A Delsarte–Yudin test of orthogonal simplices with 3 and 3 vertices as a ground state of exp(−2r²) on S³

N = 6 classical particles lie on the unit sphere in ℝ⁴, and r is the chord between two. The energy E sums exp(−2r²) over all 15 pairs, and E₀ is its minimum. The candidate is the vertices of regular simplices of 3 and 3 points, centred at 0 in mutually orthogonal subspaces.

Bounds are rounded outwards (lower ones down, upper ones up). Unlike other decimals, differences from a bound (also as percentages) use its printed value.

The simplices contain 6 pairs with inner product −1/2, and the other 9 pairs are orthogonal.

With t = x·y = 1 − r²/2, a pair has f(t) = exp(4t − 4). The zonal polynomials of S³ are P₁ = t, P₂ = (4t² − 1)/3, P₃ = 2t³ − t, … Decimals are calculated from unrounded values, and then rounded.
t | partners n | f | P₂ | P₃
−1/2 | 2 | 0.00247875 | 0 | 1/4
0 | 3 | 0.0183156 | −1/3 | 0
So E/N = ½ Σ n f = 0.0299522. The candidate's structure factors S_k = 1 + Σ n P_k are S₁ = 0, S₂ = 0, S₃ = 3/2, so it's a 2-design. Any configuration's S_k are sums of squares, and for h = Σ c_k P_k,
2E/N = 6c₀ − h(1) + Σ n (f − h) + Σ_(k≥1) c_k S_k.
A bound needs h ≤ f and c₁, c₂, … ≥ 0.

Interpolating f at its own −1/2, −1/2, 0, 0 gives Newton coefficients 0.00247875, 0.00991501, 0.0435175, 0.0793201, and h = 0.049025 + 0.112923 P₁ + 0.0921282 P₂ + 0.03966 P₃. It proves E₀/N ≥ 0.00020, and misses the candidate by (c₃S₃)/2 ≈ 0.030.

In an ideal 2-design, the 5 partners would have Σt = −1, Σt² = 1/2. Radau quadrature puts them at −1 and the root of 8t + 1, with weights 0.43, 4.57. The divided differences of f at −1, −1/8, −1/8 are
order 0: 0.000335463, 0.011109, 0.011109
order 1: 0.0123126, 0.044436
order 2: 0.0367124
Newton's products expand as
t + 1 = 1 + P₁
(t + 1)(t + 1/8) = 3/8 + (9/8) P₁ + (3/4) P₂
So h = 0.0264152 + 0.0536141 P₁ + 0.0275343 P₂. The slack f − h = (t + 1)(t + 1/8)² f⁽³⁾(ξ)/6 is nonnegative, like every derivative of f. Hence E₀/N ≥ (6c₀ − h(1))/2 ≈ (6 × 0.0264152 − 0.107564)/2, and
0.02546 ≤ E₀/N ≤ 0.02996.

These bounds differ by 0.00450, which is 15% of the upper bound. Of the slack, 64.0% comes from t = −1/2 and 36.0% from t = 0. The candidate is not a ground state: numerical descent reaches a verified E/N ≤ 0.02931, which is below the candidate's E/N by 0.000642, or 14% of the gap. So 0.02546 ≤ E₀/N ≤ 0.02931.

Lower degrees give 0.0205 (degree 1, contacts at −0.2).